Casimir inequalities for the spin-½ Heisenberg distorted diamond chain

Each cell n ∈ ℤ has spins aₙ, bₙ and cₙ of length ½ (ħ = 1), and

H = Σₙ [4 (aₙ·bₙ + cₙ·aₙ₊₁) + bₙ·cₙ + 8 (aₙ·cₙ + bₙ·aₙ₊₁)].

Bound the ground-state energy per cell, e, in exact rationals by adding angular momenta.

Bounds and percentage ranges are rounded outwards (lower ends down, upper ends up), but a fraction's decimal after ≈ is rounded to the nearest. The gap and percentages come from the printed bounds.

Averaged over n, let x = ⟨aₙ·bₙ + cₙ·aₙ₊₁⟩/2, y = ⟨bₙ·cₙ⟩ and z = ⟨aₙ·cₙ + bₙ·aₙ₊₁⟩/2, so that e = 8x + y + 16z. A block here is two groups of spins, with one coupling inside each and one between them. The pairs in a group of total length A add up to [A(A + 1) − Σs(s + 1)]/2, and groups of lengths A ≥ B have a scalar product in [−B(A + 1), AB]. A block's lowest level, averaged over its images under the lattice's symmetries, is a linear inequality on the means, and a linear program combines these.

Single bonds give x ≥ −3/4, y ≥ −3/4 and z ≥ −3/4, so e ≥ −6 − 3/4 − 12 = −75/4 = −18.75.

Blocks of three spins:
- a₂·(c₁ + b₂) ≥ −½×(1 + 1), so x ≥ −1/2 (the last optimum had −3/4).
- (a₁ + b₁ + c₁)² ≥ 3/4 (spin ½ or more) puts its three pairs' sum at or above (3/4 − 3×3/4)/2, so x + y + z ≥ −3/4 (was −9/4).
- a₂·(b₁ + c₂) ≥ −½×(1 + 1), so z ≥ −1/2 (was −3/4).
Then e = 7x + (x + y + z) + 15z ≥ −7/2 − 3/4 − 15/2 = −47/4 = −11.75. An optimal point is x = −1/2, y = 1/4, z = −1/2.

Blocks of four spins:
- a₂·(b₁ + c₁ + c₂) ≥ −½×(3/2 + 1), so x + 2z ≥ −5/4 (was −3/2).
Then e = (x + y + z) + 7(x + 2z) + z ≥ −3/4 − 35/4 − 1/2 = −10. An optimal point is x = −1/4, y = 0, z = −1/2. Such blocks of five or six gain nothing in x, y and z alone.

Bring in the uncoupled p = ⟨bₙ·bₙ₊₁ + cₙ·cₙ₊₁⟩/2 and q = ⟨bₙ·cₙ₊₁⟩, which must cancel in the end:
- With b₁ + c₁ + c₂ of length ½ or 3/2, 3 a₂·(b₁ + c₁ + c₂) + b₁·c₁ + b₁·c₂ + c₁·c₂ is at least −9/4 − 3/4 = −3 or −15/4 + 3/4 = −3, so 3x + y + 6z + p + q ≥ −3.
- With b₁ + c₁ of length 0 or 1, −2 c₂·(b₁ + c₁) + b₁·c₁ is at least 0 − 3/4 = −3/4 or −1 + 1/4 = −3/4, so y − 2p − 2q ≥ −3/4.
Then e = (2/3)(3x + y + 6z + p + q) + 6(x + 2z) + (1/3)(y − 2p − 2q) ≥ −2 − 15/2 − 1/4 = −39/4 = −9.75. An optimal point is x = −1/4, y = 1/4, z = −1/2, p = 1/4, q = 1/4.

All two-group blocks of up to six among seven consecutive spins (ordered a₁, b₁, c₁, a₂, …), with 12 unknowns, stay at −39/4. The uncoupled p and q were picked with hindsight, by trying subsets of the means in this program's certificate.

From above, take products of blocks in which two groups at full length are coupled to their least total spin. The projection theorem gives the moments, and a bond between blocks has their product. Periods of 1, 2 and 3 cells were searched.
- Single spins, repeated every cell: point a₁ up and b₁, c₁ down. Then x = −1/4, y = 1/4 and z = −1/4, so e ≤ −23/4 = −5.75.
- Pairs, repeated every two cells: couple a₁ with c₁ to a singlet, so that ⟨a₁·c₁⟩ = −3/4; likewise b₁ with a₂; likewise b₂ with c₂. Then x = 0, y = (0 − 3/4)/2 = −3/8 and z = (−2×3/4 + 2×0)/4 = −3/8, so e ≤ −51/8 = −6.375.
- Up to five spins, repeated every cell: couple b₁ + c₂ (spin 1) with a₂ to total spin ½, pointing up, so that, for example, ⟨b₁·a₂⟩ = −1/2, ⟨bᶻ₁⟩ = 1/3 and ⟨aᶻ₂⟩ = −1/6. Then x = −1/18, y = 1/9 and z = −1/2, so e ≤ −25/3 ≈ −8.3333.

Numerically, locally translation-invariant density matrices on 11 spins certify e ≥ −8.9650 (1 s for the best cluster tried), and a matrix-product state of bond dimension 32 certifies e ≤ −8.9599 (0.5 s). The gap between the rational bounds −39/4 and −25/3 is 1.42, about 16% of |e| ≈ 8.9599. By the numerical bounds, the rational lower bound's own error is 55 to 56% of that gap.

The matrix-product state has x = −0.2279, y = 0.2175, z = −0.4596, p = 0.1916 and q = 0.2421 (uncertified). Its excess over −39/4 is the sum of each inequality's slack times its multiplier:

inequality | slack | multiplier | product
3x + y + 6z + p + q ≥ −3 | 0.2099 | 2/3 | 0.1399
x + 2z ≥ −5/4 | 0.1029 | 6 | 0.6174
y − 2p − 2q ≥ −3/4 | 0.1001 | 1/3 | 0.0334

These products, from the rounded means, add up to 0.7907.

With coupling J on the z bonds, e = 8x + y + 2Jz. Keep to coupled pairs. Other blocks then matter too:
- b₁·(a₁ + c₁) ≥ −½×(1 + 1), so x + y ≥ −1.
- a₂·(b₁ + c₁ + b₂) ≥ −½×(3/2 + 1), so 2x + z ≥ −5/4.
- a₂·(b₁ + c₁ + b₂ + c₂) ≥ −½×(2 + 1), so x + z ≥ −3/4.

J | optimal x, y, z | e ≥
0 to 1/2 | −1/2, −1/2, 1/4 | −9/2 + (1/2)J
1/2 to 4 | −1/2, 0, −1/4 | −4 − (1/2)J
4 to 16 | −1/4, 0, −1/2 | −2 − J